The order of the low levels of BH₂⁵⁺ (line, R = 2 bohr)

Two electrons move in the continuum around fixed nuclei: H(1), B and H(2) lie on a line in that order, with spacing R, where R = 2. In atomic units Ĥ = h₁ + h₂ + 1/r₁₂, with h = −∇²/2 − 1/r_H(1) − 5/r_B − 1/r_H(2). Energies omit the nuclear repulsion, 2·5/2 + 1/4 = 5.25. The point group is D∞h, of whose rotations about the z axis only multiples of 45° are used to sort the states. Levels are numbered 1¹Σg⁺, 2¹Σg⁺, … in each sector. How much of their order can be proved?

Bounds are rounded outwards (lower ones down, upper ones up). Gaps come from the printed numbers.

The states of h below −1.22 are counted by the eigenvalues above 1 of its Birman–Schwinger kernel. Expanding that in 1950 Sturmians, with a bound on the rest, shows that eigenvalue number 31 is at most 0.959, so there are only 30: 6×σg + 4×σu + 4×πu + 2×πg + 2×δg + δu + φu. Gaussian orbitals |i⟩ approximate those, and 4×σg + 3×σu + 2×πu + πg + δg more allow for correlation. Bounds on their residuals prove h ≥ Σ eᵢ|i⟩⟨i| − 1.22(1 − P), where P projects on all 45. These are the main ones used below, with their radius about the centre of charge, their mean inverse distance from each kind of centre (which shows where they sit) and their e:

orbital | √⟨r²⟩ | ⟨1/r_H(1)⟩ | ⟨1/r_B⟩ | e
1σg | 0.346 | 0.50 | 5.00 | −13.505
1σu | 1.16 | 0.59 | 1.20 | −4.261
2σg | 1.31 | 0.54 | 1.23 | −4.153
1πu | 1.07 | 0.47 | 1.27 | −4.069
3σg | 2.0 | 0.79 | 0.66 | −2.768
2σu | 2.2 | 0.77 | 0.69 | −2.618
1πg | 2.0 | 0.48 | 0.61 | −2.321
1δg | 2.0 | 0.39 | 0.61 | −2.159
2πu | 2.4 | 0.39 | 0.62 | −2.131
4σg | 2.5 | 0.39 | 0.61 | −2.124
3σu | 2.7 | 0.49 | 0.43 | −1.689

Without repulsion a configuration has its bare energy, the sum of its e. A state with an electron outside P is only known to lie above −13.505 − 1.22 = −14.725, a ceiling on every bound from these orbitals. Bazley's projection restores part of the repulsion: by Cauchy–Schwarz, 1/r₁₂ is at least the operator that is (Q r₁₂ Q)⁻¹ on a set Q of configurations and 0 elsewhere, so that replacement lowers every level. Here Q holds all 2025 products, and the true Ĥ in the same space gives upper bounds (23 s). Each gap is relative to the level's distance below the one-electron ion at −13.500.

level | leading configuration (uncertified) | its bare energy | lower | upper | gap
1¹Σg⁺ | (1σg)² 98% | −13.505 − 13.505 = −27.010 | −24.228 | −24.023 | 1.9%
1³Σg⁺ | 1σg 2σg 97% | −13.505 − 4.153 = −17.658 | −16.784 | −16.773 | 0.34%
1³Σu⁺ | 1σg 1σu 95% | −13.505 − 4.261 = −17.766 | −16.771 | −16.758 | 0.40%
1¹Σu⁺ | 1σg 1σu 92% | −13.505 − 4.261 = −17.766 | −16.703 | −16.678 | 0.79%
2¹Σg⁺ | 1σg 2σg 92% | −13.505 − 4.153 = −17.658 | −16.662 | −16.628 | 1.1%
1³Πu | 1σg 1πu 96% | −13.505 − 4.069 = −17.574 | −16.509 | −16.494 | 0.50%
1¹Πu | 1σg 1πu 94% | −13.505 − 4.069 = −17.574 | −16.419 | −16.389 | 1.0%
2³Σg⁺ | 1σg 3σg 97% | −13.505 − 2.768 = −16.273 | −15.689 | −15.671 | 0.83%
3¹Σg⁺ | 1σg 3σg 93% | −13.505 − 2.768 = −16.273 | −15.659 | −15.633 | 1.2%
2³Σu⁺ | 1σg 2σu 92% | −13.505 − 2.618 = −16.123 | −15.491 | −15.472 | 0.96%
2¹Σu⁺ | 1σg 2σu 87% | −13.505 − 2.618 = −16.123 | −15.439 | −15.408 | 1.6%
1³Πg | 1σg 1πg 96% | −13.505 − 2.321 = −15.826 | −15.266 | −15.247 | 1.1%
1¹Πg | 1σg 1πg 96% | −13.505 − 2.321 = −15.826 | −15.265 | −15.246 | 1.1%
3³Σg⁺ | 1σg 4σg 94% | −13.505 − 2.124 = −15.629 | −15.134 | −15.119 | 0.93%
1³Δg | 1σg 1δg 95% | −13.505 − 2.159 = −15.664 | −15.107 | −15.088 | 1.2%
1¹Δg | 1σg 1δg 94% | −13.505 − 2.159 = −15.664 | −15.106 | −15.086 | 1.3%
4¹Σg⁺ | 1σg 4σg 88% | −13.505 − 2.124 = −15.629 | −15.100 | −15.074 | 1.7%
2³Πu | 1σg 2πu 91% | −13.505 − 2.131 = −15.636 | −15.093 | −15.078 | 0.95%
2¹Πu | 1σg 2πu 85% | −13.505 − 2.131 = −15.636 | −15.060 | −15.037 | 1.5%
3¹Σu⁺ | 1σg 3σu 95% | −13.505 − 1.689 = −15.194 | −14.802 | −14.772 | 2.4%
3³Σu⁺ | 1σg 3σu 95% | −13.505 − 1.689 = −15.194 | −14.802 | −14.772 | 2.4%

The same calculation puts every other level at −14.725 or above, so exactly 7·1 + 4·2 + 6·3 + 4·6 = 57 states lie lower, counting each level's spin and spatial degeneracy. The proved order is 1¹Σg⁺ < 1³Σg⁺ < 1³Σu⁺ < 1¹Σu⁺ < 2¹Σg⁺ < 1³Πu < 1¹Πu < 2³Σg⁺ < 3¹Σg⁺ < 2³Σu⁺ < 2¹Σu⁺ < {1³Πg, 1¹Πg} < 3³Σg⁺ < {1³Δg, 1¹Δg, 4¹Σg⁺, 2³Πu} < 2¹Πu < {3¹Σu⁺, 3³Σu⁺}, with overlapping enclosures in braces. Repulsion puts 1³Σg⁺ below 1¹Σu⁺, although 1σg 2σg starts 0.108 above 1σg 1σu.

Separate Temple–Lehmann bounds with correlated Gaussians narrow 1¹Σg⁺ to [−24.0310919, −24.0310820], 1³Σg⁺ to [−16.774655, −16.774467], 1³Σu⁺ to [−16.759700, −16.759396] and 2¹Σg⁺ to [−16.63016, −16.62985].

Where one configuration makes up at least half of both a triplet and a singlet of the same symmetry, the best of these enclosures test Hund's rule. The means are those of the pure configuration in each spin:

configuration | levels | ⟨r₁₂⟩ | ⟨1/r₁₂⟩ | singlet − triplet | lower level
1σg 2σg | 1³Σg⁺, 2¹Σg⁺ | 1.27, 1.25 | 0.928, 1.14 | [0.144307, 0.144805] | triplet
1σg 1σu | 1³Σu⁺, 1¹Σu⁺ | 1.13, 1.08 | 1.09, 1.24 | [0.056396, 0.081700] | triplet
1σg 1πu | 1³Πu, 1¹Πu | 1.06, 1.00 | 1.15, 1.32 | [0.075, 0.120] | triplet
1σg 3σg | 2³Σg⁺, 3¹Σg⁺ | 1.93, 1.93 | 0.608, 0.642 | [0.012, 0.056] | triplet
1σg 2σu | 2³Σu⁺, 2¹Σu⁺ | 2.06, 2.05 | 0.643, 0.713 | [0.033, 0.083] | triplet
1σg 1πg | 1³Πg, 1¹Πg | 1.90, 1.90 | 0.608, 0.611 | [−0.018, 0.020] | undecided
1σg 4σg | 3³Σg⁺, 4¹Σg⁺ | 2.37, 2.37 | 0.533, 0.587 | [0.019, 0.060] | triplet
1σg 1δg | 1³Δg, 1¹Δg | 1.91, 1.91 | 0.610, 0.613 | [−0.018, 0.021] | undecided
1σg 2πu | 2³Πu, 2¹Πu | 2.27, 2.26 | 0.580, 0.637 | [0.018, 0.056] | triplet
1σg 3σu | 3³Σu⁺, 3¹Σu⁺ | 2.62, 2.62 | 0.429, 0.432 | [−0.030, 0.030] | undecided